One particle of charge −1 and one of charge 2 in a parabolic dot, at coupling 0.38

In the 3D continuum and in oscillator units, H = Σ (pᵢ² + rᵢ²)/2 + 0.38Σ qᵢqⱼ/rᵢⱼ, with each pair counted once, q = −1 for one particle and q = 2 for one, and no exchange symmetry imposed. Bound the lowest energy E.

Final and intermediate bounds are rounded outwards (lower ones down, upper ones up). Gaps come from the printed numbers.

1. Hall and Post's identity. Σ pᵢ² = ((Σ pᵢ)² + Σ (pᵢ − pⱼ)²)/2, and the same holds for positions. A pair has r = rᵢⱼ, −i∇ = (pᵢ − pⱼ)/2 and g = qᵢqⱼ times the coupling. H is the centre of mass, at 3/2, plus h = −∇² + r²/4 + g/r, with g = −0.76 for one +− pair. Replacing each h by its lowest level bounds E from below. That is an s level, so only s levels count here. At g = 0 the first two are 3/2 and 7/2. In the first, ⟨1/r⟩ = √(2/π), which is between 0.79788 and 0.79789, ⟨r⟩ is twice that, and 1/r has the variance 1 − 2/π < 0.3634.

2. Shared kinetic energy. An attraction can take a share t of the kinetic energy, which makes a hydrogen atom at −g²/(4t) and leaves an oscillator scaled by √(1 − t).
g = −0.76: h ≥ 1.5·√0.6 − 0.76²/(4·0.4) ≥ 0.80089
So E ≥ 3/2 + 0.80089 ≥ 2.3008.

3. Temple's inequality. In the ground state at g = 0, h has the mean 3/2 + g√(2/π) and the variance g²(1 − 2/π). If the mean is below the second s level, the lowest is at least mean − variance/(second − mean). A repulsion only raises levels, and for an attraction, Weyl's inequality bounds the second s level by the oscillator's second plus the atom's first.
g = −0.76: the second s level is at least 3.5·√0.73 − 0.76²/(4·0.27) ≥ 2.455, and the mean is between 0.89360 and 0.89361, so h ≥ 0.89360 − 0.3634·0.76²/(2.455 − 0.89361) ≥ 0.75916, and step 2's value stays.
So Temple's inequality gains nothing here.

4. A squeezed Gaussian. Any state's mean energy bounds E from above. Take the ground state without charges, and multiply the variance of each relative (Jacobi) mode by some u, which makes its energy 0.75(u + 1/u). A pair whose variance is multiplied by s has ⟨1/r⟩ = √(2/π)/√s. Take u = 0.8 for the motion of one sign against the other.
The relative oscillators give 0.75·(0.8 + 1/0.8) = 1.5375, and the charges 0.38·√(2/π)·(−2/√0.8) ≤ −0.67796. So E ≤ 3/2 + 1.5375 − 0.67796 ≤ 2.3596.

Result: 2.3008 ≤ E ≤ 2.3596. The gap is 9.7% of the attraction in the free ground state, 0.76·√(2/π) ≈ 0.606. So the charges lower the energy from 3.

Second case. H = Σ (pᵢ² + rᵢ²)/2 + 0.5Σ qᵢqⱼ/rᵢⱼ, with each pair counted once, q = −1 for one particle and q = 2 for one, and no exchange symmetry imposed.

1. Hall and Post's identity. H is the centre of mass, at 3/2, plus h = −∇² + r²/4 + g/r, with g = −1 for one +− pair.

2. Shared kinetic energy.
g = −1: h ≥ 1.5·√0.5 − 1²/(4·0.5) ≥ 0.56066
So E ≥ 3/2 + 0.56066 ≥ 2.0606.

3. Temple's inequality.
g = −1: the second s level is at least 3.5·√0.66 − 1²/(4·0.34) ≥ 2.108, and the mean is between 0.70211 and 0.70212, so h ≥ 0.70211 − 0.3634·1²/(2.108 − 0.70212) ≥ 0.44362, and step 2's value stays.
So Temple's inequality gains nothing here.

4. A squeezed Gaussian. Take u = 0.74 for the motion of one sign against the other.
The relative oscillators give 0.75·(0.74 + 1/0.74) ≤ 1.56852, and the charges 0.5·√(2/π)·(−2/√0.74) ≤ −0.92752. So E ≤ 3/2 + 1.56852 − 0.92752 = 2.141.

Result: 2.0606 ≤ E ≤ 2.141. The gap is 10.1% of the attraction in the free ground state, √(2/π) ≈ 0.798. So the charges lower the energy from 3.

Third case. H = Σ (pᵢ² + rᵢ²)/2 + 0.7Σ qᵢqⱼ/rᵢⱼ, with each pair counted once, q = −1 for one particle and q = 2 for one, and no exchange symmetry imposed.

1. Hall and Post's identity. H is the centre of mass, at 3/2, plus h = −∇² + r²/4 + g/r, with g = −1.4 for one +− pair.

2. Shared kinetic energy.
g = −1.4: h ≥ 1.5·√0.4 − 1.4²/(4·0.6) ≥ 0.1320
So E ≥ 3/2 + 0.1320 = 1.632.

3. Temple's inequality.
g = −1.4: the second s level is at least 3.5·√0.55 − 1.4²/(4·0.45) ≥ 1.506, and the mean is between 0.3829 and 0.3830, so h ≥ 0.3829 − 0.3634·1.4²/(1.506 − 0.3830) ≥ −0.2514, and step 2's value stays.
So Temple's inequality gains nothing here.

4. A squeezed Gaussian. Take u = 0.6 for the motion of one sign against the other.
The relative oscillators give 0.75·(0.6 + 1/0.6) = 1.7, and the charges 0.7·√(2/π)·(−2/√0.6) ≤ −1.4420. So E ≤ 3/2 + 1.7 − 1.4420 = 1.758.

Result: 1.632 ≤ E ≤ 1.758. The gap is 11.25% of the attraction in the free ground state, 1.4·√(2/π) ≈ 1.12. So the charges lower the energy from 3.